6 repelling beads joined by 9 springs

Classical beads a to f move in three dimensions. Each of the springs ab, ae, af, bc, cd, cf, de, df, ef has the energy r²/2, and each of the 15 pairs of beads adds 1/r, r being their distance. Springs can cross. Enclose the lowest energy E₀.

Bounds are rounded outwards (lower ones down, upper ones up), the best c down, and energies in other dimensions up. Gaps come from the printed bounds.

For any w > 0, 1/r ≥ m(w) − wr²/2 with m = (3/2)w^(1/3), and equality at w = 1/r³. Giving each pair a weight w leaves Σ m(w) plus a quadratic form in the positions, with the matrix Ω = L − L(w), where L is the springs' graph Laplacian and L(w) that of the weights. So Ω ⪰ 0 proves E₀ ≥ Σ m(w).

Equal weights. The degrees are 3, 2, 3, 3, 3, 4, and det(λ − L) = λ(λ − 4)(λ² − 7λ + 9)(λ² − 7λ + 11). Its lowest nonzero root, 1.6972, must cover the eigenvalue 6w of L(w), so w = 0.2828 (rounded down) and E₀ ≥ 14.76.

Paths. There are 9, 6 pairs at graph distances D = 1, 2. Try w = c/D³. By Cauchy–Schwarz a pair's r² is at most D times the sum of r² along a shortest path, so it loads each spring there by c/D², shared equally among such paths. The loads, divided by c, are
ab bc: 1 + 2/4 = 1.5
ae af cd cf: 1 + (3/2)/4 = 1.375
de: 1 + 1/4 = 1.25
df ef: 1 + (1/2)/4 = 1.125
Loads up to 1 keep Ω ⪰ 0, so c ≈ 0.6667. The unrounded c gives m ≈ 1.3104, 0.6552 and E₀ ≥ 15.72. Testing Ω directly allows c = 0.7593, for 16.42.

Free weights. E is convex in the Gram matrix of the beads, so its minimum in 5 dimensions is easy to find, and its unrounded distances give the best w, here rounded down.
pairs | D | r | w | m
ab bc | 1 | 1.211 | 0.562 | 1.2379
ae cd | 1 | 1.176 | 0.614 | 1.2749
af cf | 1 | 1.096 | 0.759 | 1.3683
de | 1 | 1.160 | 0.641 | 1.2933
df ef | 1 | 0.982 | 1.05 | 1.5246
ac | 2 | 1.601 | 0.243 | 0.9360
ad ce | 2 | 1.800 | 0.171 | 0.8326
bd be | 2 | 2.121 | 0.104 | 0.7054
bf | 2 | 1.619 | 0.235 | 0.9257
Ω has the diagonal 0.651, 0.433, 0.651, 0.42, 0.42, 0.147, and exact elimination finds only the positive pivots 0.651, 0.138, 0.02, 0.01, 0.01. So E₀ ≥ 17.042. Weights of 14 digits (<0.01 s) give 17.060608, and with the best of 150 descents in 3D,
17.060608 ≤ E₀ ≤ 17.060609.

Relative to the upper bound, the gap is 13% with equal weights, 7.9% with paths, 3.8% with the best c and under 0.0001% with free weights. The relaxed optimum spans 3 dimensions (numerically), with Σx² = 3.13, 1.95, 0.258 along its principal axes. The best energies found in 1D (20.3466) and in 2D (17.1305) obey the same bound.